Quenched free energy of a disordered Ising chain in a field

Ising spins ± sit on an infinite chain. A step adds a spin, with weight x if it equals the last one, times u if it is + or v if it is −. Steps are independently of type A with v = 4, B with v = 3 or C with v = 1, with probabilities 1/2, 1/4 and 1/4, and x = 2 and u = 1 throughout. Bound γ = lim ⟨ln Z⟩/N = −βf per step.

Bounds are rounded outwards (lower ones down, upper ones up), as are the least and greatest ratios below. Gaps come from the printed numbers.

The state is the last spin, + or −. From the old state (row) to the new (column), the transfer matrices are A = [2 4; 1 8], B = [2 3; 1 6] and C = [2 1; 1 2].

By Jensen, averaging Z itself bounds γ from above: (1/2)A + (1/4)B + (1/4)C = [2 3; 1 6] has the characteristic polynomial λ² − 8λ + 9 and top eigenvalue 4 + √7 ≈ 6.6458, so γ ≤ 1.8940. Multiplying each type's matrix by some c > 0 only adds ⟨ln c⟩ to γ, but can improve this annealed bound (Morita). Annealing shifts the types' frequencies to 0.646, 0.250 and 0.104, and c = (3, 4, 9) counters that. It gives [38 45; 19 90]/4, with eigenvalue (64 + √1531)/4 ≈ 25.7820, and subtracting (1/2) ln 3 + (1/4) ln 4 + (1/4) ln 9 leaves γ ≤ 1.8045. Such weights on runs of 2 and 3 steps give 1.8042476 and 1.8042421. From below, ln Z is convex in the entries' logarithms, so each entry may be replaced by its geometric mean: [2 2.6321; 1 5.2643] has eigenvalue 5.9335, and γ ≥ 1.7806.

End the product of matrices with the column e = (2, 3), which doesn't change γ. A step M after the k steps W multiplies Z by a weighted mean of the ratios of WMe's components to We's, whatever came earlier. So the mean logarithms of the least and greatest ratio bound γ.
k = 0: Ae = (16, 26): 8 to 26/3; Be = (13, 20): 13/2 to 20/3; Ce = (7, 8): 8/3 to 7/2. So (1/2) ln 8 + (1/4) ln(13/2) + (1/4) ln(8/3) ≤ γ ≤ (1/2) ln(26/3) + (1/4) ln(20/3) + (1/4) ln(7/2), or 1.752 ≤ γ ≤ 1.868.
k = 1: AAe = (136, 224): 17/2 to 112/13; ABe = (106, 173): 53/8 to 173/26; ACe = (46, 71): 71/26 to 23/8; BAe = (110, 172): 110/13 to 43/5; BBe = (86, 133): 86/13 to 133/20; BCe = (38, 55): 11/4 to 38/13; CAe = (58, 68): 58/7 to 17/2; CBe = (46, 53): 46/7 to 53/8; CCe = (22, 23): 23/8 to 22/7. So 1.793 ≤ γ ≤ 1.819.
k = 2: AAAe = (1168, 1928): 146/17 to 241/28; AABe = (904, 1490): 113/17 to 745/112; AACe = (376, 614): 307/112 to 47/17; ABAe = (908, 1486): 454/53 to 8.590; ABBe = (704, 1150): 352/53 to 6.648; ABCe = (296, 478): 478/173 to 148/53; ACAe = (388, 602): 194/23 to 602/71; ACBe = (304, 470): 152/23 to 470/71; ACCe = (136, 206): 206/71 to 68/23; BAAe = (944, 1480): 472/55 to 370/43; BABe = (731, 1144): 731/110 to 286/43; BACe = (305, 472): 118/43 to 61/22; BBAe = (736, 1142): 368/43 to 8.587; BBBe = (571, 884): 571/86 to 884/133; BBCe = (241, 368): 368/133 to 241/86; BCAe = (320, 466): 160/19 to 466/55; BCBe = (251, 364): 251/38 to 364/55; BCCe = (113, 160): 32/11 to 113/38; CAAe = (496, 584): 248/29 to 146/17; CABe = (385, 452): 385/58 to 113/17; CACe = (163, 188): 47/17 to 163/58; CBAe = (392, 454): 196/23 to 454/53; CBBe = (305, 352): 305/46 to 352/53; CBCe = (131, 148): 148/53 to 131/46; CCAe = (184, 194): 92/11 to 194/23; CCBe = (145, 152): 145/22 to 152/23; CCCe = (67, 68): 68/23 to 67/22. The unrounded ratios give 1.8017 ≤ γ ≤ 1.8077.

Gaps are relative to the plain annealed bound's excess over the last row's midpoint, 0.0898.
k | sequences | γ ≥ | γ ≤ | gap | time
2 | 27 | 1.8017 | 1.8077 | 6.7% | <0.01 s
3 | 81 | 1.8036 | 1.8051 | 1.7% | <0.01 s
4 | 243 | 1.80411 | 1.80442 | 0.35% | <0.01 s
5 | 729 | 1.804212 | 1.804282 | 0.078% | <0.01 s
6 | 2,187 | 1.804235 | 1.804251 | 0.018% | 0.01 s
7 | 6,561 | 1.8042402 | 1.8042438 | 0.0040% | 0.04 s
8 | 19,683 | 1.80424139 | 1.80424219 | 0.00089% | 0.1 s

The periodic chain ABCA = [160 728; 254 1180] grows at 1.7996 per step, below γ. Long pure stretches, with eigenvalues 5 + √13, 4 + √7 and 3, give 1.8244, above γ.